Weighted cluster bounds for the Hubbard model on the Lieb lattice at n = 7/9

Spin-½ electrons move on an infinite two-dimensional lattice with sites A, B and C in each cell. Each cell's bonds, with the far end's cell offset in brackets, are A–B, A–C, B–A(1,0), C–A(0,1). Coordination numbers are 4 for A, and 2 for B and C.

  H = −Σ_bonds t T_ij + Σ_sites U d_i,

with T_ij = Σ_σ (c†_iσ c_jσ + h.c.), n_i = n_i↑ + n_i↓ and d_i = n_i↑ n_i↓. Here t = 1 and U = 12. There are n = 7/9 electrons per site, or 7/3 per cell, and e is the ground-state energy per site. How well do clusters of 2 to 8 sites, and stars, bound e from below?

Bounds are rounded outwards (lower ones down, upper ones up), and levels are rounded down unless marked “about”. Unless stated otherwise, gaps and percentages come from the printed numbers.

Single bonds. Sharing each site's terms equally among its bonds writes H − μ Σ n_i, with μ = 0.5, as a sum of two-site operators h.
  4 per cell (1 = A, 2 = B): h = −T_12 + 3 d_1 + 6 d_2 − 0.125 n_1 − 0.25 n_2. Its covalent and two ionic singlets form [[−0.375, −√2, −√2], [−√2, 2.75, 0], [−√2, 0, 5.5]]. With N = 0 to 4 electrons the lowest levels are 0, −0.1875 − 0.0625√257 ≥ −1.1895, −1.1829, 3.9375 − 0.0625√785 ≥ 2.1863 and 8.25.
A cell has ⟨Σ n_i⟩ = 7/3, so e ≥ [4 × (−1.1895) + 0.5 × 7/3]/3 ≥ −1.1972.

Stars. Give each site its own terms, with μ = 1.5, and half of each of its bonds. Its neighbours then enter through a single orbital 2, with hopping ½√(Σt²).
  A: Σt² = 4 × 1², so h = −T_12 + 12 d_1 − 1.5 n_1, with lowest levels 0, −2, −2.4805, 3.75 − 0.25√457 ≥ −1.5944 and 9 for N = 0 to 4.
  B and C: Σt² = 2 × 1², so h = −√0.5 T_12 + 12 d_1 − 1.5 n_1, with lowest levels 0, −0.75 − 0.25√17 ≥ −1.7808, −2.0728, 3.75 − 0.25√449 ≥ −1.5475 and 9 for N = 0 to 4.
So e ≥ [−2.4805 + 2 × (−2.0728) + 1.5 × 7/3]/3 ≥ −1.0421.

Upper bounds come from trial states. Uncorrelated sites, filled at random so as to minimize just the on-site terms, have energy 0. A Hartree–Fock state in a tripled cell (local spins up to 0.47, a net spin of 0.28 per site, densities that differ by up to 0.48 on equivalent sites) gives e ≤ −0.5109. Separate strips holding 11/12 of the bonds, in matrix-product states of bond dimension 120, give e ≤ −0.6110. A gap is the distance from a lower bound to −0.6110, relative to the energy 0.6110 gained over the uncorrelated sites.

Anderson's clusters. Averaging a ground state over the lattice's symmetries keeps its energy and gives equivalent terms equal means. The equivalent sites are B ~ C. So if a cluster operator h has the same total coefficient, for each type of term, as one cell of H − μ Σ n_i, then 3e − (7/3)μ = ⟨h⟩, which is at least the lowest level λ of h over all sectors of particle number and Sᶻ. Each bound has its own best μ, and a cluster's means refer to a mixture of the lowest states of h with the right density. The table gives the lower bound on e when each total is shared equally, and when the shares are optimized. Sites are named by position, so B10 is site B of cell (1,0).
row | sites | shape | bonds | largest sector | equal weights | optimized | gap | seconds
(a) | A00 B00 C00 | path | 2 | 9 | −1.0226 | −1.0226 | 67% | <0.1
(b) | A00 B00 A10 | path | 2 | 9 | −1.0281 | −1.0281 | 68% | <0.1
(c) | B01 C10 A11 B11 | star | 3 | 36 | −0.8643 | −0.8643 | 41% | <0.1
(d) | A00 B00 C00 A01 | path | 3 | 36 | −0.9974 | −0.9498 | 55% | <0.1
(e) | B01 C10 A11 B11 C11 | star | 4 | 100 | −0.8077 | −0.8077 | 32% | <0.1
(f) | A01 B01 C10 A11 B11 C11 | tree | 5 | 400 | −0.8358 | −0.7693 | 26% | 0.4
(g) | B00 B01 A10 B10 C10 A11 B11 | tree | 6 | 1225 | −0.8328 | −0.8073 | 32% | 0.9
(h) | A01 B01 A10 C10 A11 B11 C11 | tree | 6 | 1225 | −0.8526 | −0.7552 | 24% | 1
(i) | A00 B00 C00 A01 B01 A10 C10 A11 | 8-ring | 8 | 4900 | −0.8605 | −0.8605 | 41% | 2
(j) | A01 B01 A10 C10 A11 B11 C11 A12 | tree | 7 | 4900 | −0.8488 | −0.7415 | 21% | 10
With equal weights (f), (g), (h), (i) and (j) each lose to some smaller cluster. Optimized, (f) with 6 sites beats every equal-weight row. At equal size, optimized (j) beats (i) despite having fewer bonds.

Number the sites as listed, from 1. Row (d) has bonds 12 13 34. Its optimized weights, at μ = 1.75, round to
  h = −1.21 T_12 − 1.81 T_13 − 0.98 T_34 + 9.97 d_1 + 2.03 d_4 + 6.69 d_2 + 17.31 d_3 − 1.32 n_1 − 0.43 n_4 − 1.05 n_2 − 2.45 n_3.
With 0, 1, 2, … electrons the lowest levels are about 0.00, −4.12, −6.31, −6.932, −6.933, −4.95, 0.61, 10.08, 25.50. The proved minimum gives e ≥ [−6.9328 + 1.75 × 7/3]/3 ≥ −0.9499. A separate certificate, not shown, has less rounded coefficients, and its own minimum over all particle numbers gives −0.9498.

Row (f) has bonds 12 24 34 45 46. Its optimized weights, at μ = 1.12, round to
  h = −0.42 T_12 − 1.23 T_24 − 2.35(T_34 + T_45 + T_46)/3 + 1.38 d_1 + 10.62 d_4 + 11.6 d_2 + 12.4(d_3 + d_5 + d_6)/3 − 0.01 n_1 − 1.11 n_4 − 1.12 n_2 − 1.12(n_3 + n_5 + n_6)/3.
The levels are about 0.00, −2.80, −4.25, −4.70, −4.922, −4.921, −4.52, −3.03, 0.58, 4.21, 8.44, 17.87, 29.28. The proved minimum gives e ≥ [−4.9219 + 1.12 × 7/3]/3 ≥ −0.7696. A separate certificate with less rounded coefficients gives −0.7693.

Row (h) has bonds 12 25 34 45 56 57. In its certificate, at μ = 1.17, h is the sum over rows of the coefficient times the average of the operators.
operators | equal share | mean at equal shares (uncertified) | optimized coefficient, rounded
T_ij, total −4:
  T_12, T_34 | 1/3 | 0.96 | −0.53
  T_25, T_45 | 1/3 | 0.66 | −2.06
  T_56, T_57 | 1/3 | 0.76 | −1.41
d_i on A, total 12:
  d_1, d_3 | 2/3 | 0.02 | 1.62
  d_5 | 1/3 | 0.04 | 10.38
d_i on B and C, total 24:
  d_2, d_4 | 1/2 | 0.02 | 16.84
  d_6, d_7 | 1/2 | 0.004 | 7.16
n_i on A, total −1.17:
  n_1, n_3 | 2/3 | 0.81 | −0.03
  n_5 | 1/3 | 0.67 | −1.14
n_i on B and C, total −2.34:
  n_2, n_4 | 1/2 | 0.77 | −1.7
  n_6, n_7 | 1/2 | 0.81 | −0.64
The levels are about 0.00, −2.71, −4.18, −4.68, −4.956, −4.995, −4.996, −4.66, −3.80, −2.89, 0.28, 3.75, 10.70, 18.79, 28.98. The proved minimum gives e ≥ [−4.9962 + 1.17 × 7/3]/3 = −0.7554. A separate certificate with less rounded coefficients gives −0.7552. Equal weights let ⟨T_12⟩ exceed ⟨T_25⟩ by 0.30, and the optimum brings both to about 0.68.

Reweighting (h) gains 0.0974, or 40% of its gap at equal weights. By the unrounded bounds of separate runs, reweighting only T_ij gives 20% of that gain, only d_i gives 19% and only n_i gives 9%. Reweighting all but T_ij gives 42%, all but d_i gives 30% and all but n_i gives 56%.

The gap 0.1442 of (h) splits among the terms of H by the difference of their uncertified means:
term | coefficient per site | mean in the bound | in the best trial state | part of the gap
T_ij | −4/3 | 0.6832 | 0.5528 | 0.174
d_i on A | 4 | 0.0226 | 0.0175 | −0.020
d_i on B and C | 8 | 0.0082 | 0.0070 | −0.010

Result: −0.7415 ≤ e ≤ −0.6110, a gap of 21%. The lower bound comes from row (j), by a separate certificate that is not shown. The best mean-field energy found, −0.5109, is too high by 0.1001 to 0.2306.